Lehmann's and Ritz's bounds from two functions for a well between two plateaus

(a) A particle on the line has H = −d²/dx² + V with V = 60 tanh⁴x − tanh²x − (1/2) tanh x (ħ²/2m = 1). E₀ < E₁ < … are its levels. Enclose E₀ and E₁ with 2 × 2 matrices.
(b) As in (a), with V = 60 tanh⁴x − tanh²x − 2 tanh x.

Bounds, including those on roots, are rounded outwards (lower ones down, upper ones up). Percentage gaps come from the rounded numbers as printed.

(a) Put t = tanh x ∈ (−1, 1), so that t′ = 1 − t² and V = 60t⁴ − t² − t/2, which tends to 119/2 on the left and 117/2 on the right.

Let E₂ mean the edge of the continuum if there is no third level. The Rosen–Morse potential V₀ = 42t² has levels eₙ = 42 − (6 − n)² while 6 − n > 0, and a continuum from 42. Since
  V − V₀ + 17/2 = 60t⁴ − 43t² − t/2 + 17/2 = 60(t² − 3/8)² + (t − 1/4)² + t² ≥ 0
min–max gives E₂ ≥ 26 − 17/2 = 35/2.

Put K = H − 35/2, and take χ₁ = φ = e^(−x/2) sech⁵x and χ₂ = tφ. Then Kχ₁ = (60t⁴ − 31t² − 11t/2 − 51/4)φ and Kχ₂ = (60t⁵ − 43t³ − 13t²/2 − 3t/4 + 1)φ. Averaging over the normalized φ², (n + 10)⟨tⁿ⁺¹⟩ = n⟨tⁿ⁻¹⟩ − ⟨tⁿ⟩, so ⟨t⟩ = −1/10, ⟨t²⟩ = 1/10, ⟨t³⟩ = −1/40, ⟨t⁴⟩ = 1/40, ⟨t⁵⟩ = −1/112, ⟨t⁶⟩ = 1/112, ⟨t⁷⟩ = −1/256, ⟨t⁸⟩ = 1/256, ⟨t⁹⟩ = −1/512 and ⟨t¹⁰⟩ = 1/512. Then
  A₁₁ = (χ₁, Kχ₁) = ⟨60t⁴ − 31t² − 11t/2 − 51/4⟩ = 3/2 − 31/10 + 11/20 − 51/4 = −69/5
  A₁₂ = (χ₁, Kχ₂) = ⟨60t⁵ − 43t³ − 13t²/2 − 3t/4 + 1⟩ = −15/28 + 43/40 − 13/20 + 3/40 + 1 = 27/28
  A₂₂ = (χ₂, Kχ₂) = ⟨60t⁶ − 43t⁴ − 13t³/2 − 3t²/4 + t⟩ = 15/28 − 43/40 + 13/80 − 3/40 − 1/10 = −309/560
  B₁₁ = (Kχ₁, Kχ₁) = ⟨3600t⁸ − 3720t⁶ − 660t⁵ − 569t⁴ + 341t³ + 3283t²/4 + 561t/4 + 2601/16⟩ = 225/16 − 465/14 + 165/28 − 569/40 − 341/40 + 3283/40 − 561/40 + 2601/16 = 54489/280
  B₁₂ = (Kχ₁, Kχ₂) = ⟨3600t⁹ − 4440t⁷ − 720t⁶ + 523t⁵ + 498t⁴ + 2429t³/4 + 56t² + 65t/16 − 51/4⟩ = −225/32 + 555/32 − 45/7 − 523/112 + 249/20 − 2429/160 + 28/5 − 13/32 − 51/4 = −6201/560
  B₂₂ = (Kχ₂, Kχ₂) = ⟨3600t¹⁰ − 5160t⁸ − 780t⁷ + 1759t⁶ + 679t⁵ + 427t⁴/4 − 305t³/4 − 199t²/16 − 3t/2 + 1⟩ = 225/32 − 645/32 + 195/64 + 1759/112 − 97/16 + 427/160 + 61/32 − 199/160 + 3/20 + 1 = 9063/2240
and the overlaps are S = [[1, −1/10], [−1/10, 1/10]]. A is negative definite, with determinant 65511/9800.

Write E = 35/2 − s. Ritz's det(A + sS) = 0 is 196s² − 3787s + 14558 = 0, with roots of at least 14.025 and 5.295. Lehmann's det(B + sA) = 0 is 465856s² − 9885964s + 46325445 = 0, with roots of at most 14.236 and 6.986. The latter is Ritz's method for 1/K on the vectors Kχ, and gives lower bounds on E₀ and E₁, since K has no third negative level.

So 3.264 ≤ E₀ ≤ 3.475 and 10.514 ≤ E₁ ≤ 12.205, gaps of 2.6% and 21% of the numerical spacing. The uncertified numerical values are 3.3696 and 11.5579.

(b) Put t = tanh x ∈ (−1, 1), so that t′ = 1 − t² and V = 60t⁴ − t² − 2t, which tends to 61 on the left and 57 on the right.

The Rosen–Morse potential V₀ = 42t² − 2t has levels eₙ = 42 − (6 − n)² − 1/(6 − n)² while 6 − n > 1, and a continuum from 40. Since
  V − V₀ + 31/4 = 60t⁴ − 43t² + 31/4 = 60(t² − 43/120)² + 11/240 ≥ 0
min–max gives E₂ ≥ 415/16 − 31/4 = 291/16 > 18.

Put K = H − 18, and take χ₁ = φ = e^(x/2) sech⁵x and χ₂ = tφ. Then Kχ₁ = (60t⁴ − 31t² + 3t − 53/4)φ and Kχ₂ = (60t⁵ − 43t³ + 4t² − 5t/4 − 1)φ. Averaging over the normalized φ², (n + 10)⟨tⁿ⁺¹⟩ = n⟨tⁿ⁻¹⟩ + ⟨tⁿ⟩, so ⟨t⟩ = 1/10, ⟨t²⟩ = 1/10, ⟨t³⟩ = 1/40, ⟨t⁴⟩ = 1/40, ⟨t⁵⟩ = 1/112, ⟨t⁶⟩ = 1/112, ⟨t⁷⟩ = 1/256, ⟨t⁸⟩ = 1/256, ⟨t⁹⟩ = 1/512 and ⟨t¹⁰⟩ = 1/512. Then
  A₁₁ = (χ₁, Kχ₁) = ⟨60t⁴ − 31t² + 3t − 53/4⟩ = 3/2 − 31/10 + 3/10 − 53/4 = −291/20
  A₁₂ = (χ₁, Kχ₂) = ⟨60t⁵ − 43t³ + 4t² − 5t/4 − 1⟩ = 15/28 − 43/40 + 2/5 − 1/8 − 1 = −177/140
  A₂₂ = (χ₂, Kχ₂) = ⟨60t⁶ − 43t⁴ + 4t³ − 5t²/4 − t⟩ = 15/28 − 43/40 + 1/10 − 1/8 − 1/10 = −93/140
  B₁₁ = (Kχ₁, Kχ₁) = ⟨3600t⁸ − 3720t⁶ + 360t⁵ − 629t⁴ − 186t³ + 1661t²/2 − 159t/2 + 2809/16⟩ = 225/16 − 465/14 + 45/14 − 629/40 − 93/20 + 1661/20 − 159/20 + 2809/16 = 4287/20
  B₁₂ = (Kχ₁, Kχ₂) = ⟨3600t⁹ − 4440t⁷ + 420t⁶ + 463t⁵ − 313t⁴ + 1241t³/2 − 103t²/4 + 217t/16 + 53/4⟩ = 225/32 − 555/32 + 15/4 + 463/112 − 313/40 + 1241/80 − 103/40 + 217/160 + 53/4 = 3873/224
  B₂₂ = (Kχ₂, Kχ₂) = ⟨3600t¹⁰ − 5160t⁸ + 480t⁷ + 1699t⁶ − 464t⁵ + 247t⁴/2 + 76t³ − 103t²/16 + 5t/2 + 1⟩ = 225/32 − 645/32 + 15/8 + 1699/112 − 29/7 + 247/80 + 19/10 − 103/160 + 1/4 + 1 = 1203/224
and the overlaps are S = [[1, 1/10], [1/10, 1/10]]. A is negative definite, with determinant 9882/1225.

Write E = 18 − s. Ritz's det(A + sS) = 0 is 294s² − 6097s + 26352 = 0, with roots of at least 14.598 and 6.14. Lehmann's det(B + sA) = 0 is 1124352s² − 24643592s + 118781095 = 0, with roots of at most 14.762 and 7.157.

So 3.238 ≤ E₀ ≤ 3.402 and 10.843 ≤ E₁ ≤ 11.860, gaps of 2.0% and 12% of the numerical spacing. The uncertified numerical values are 3.3238 and 11.5462.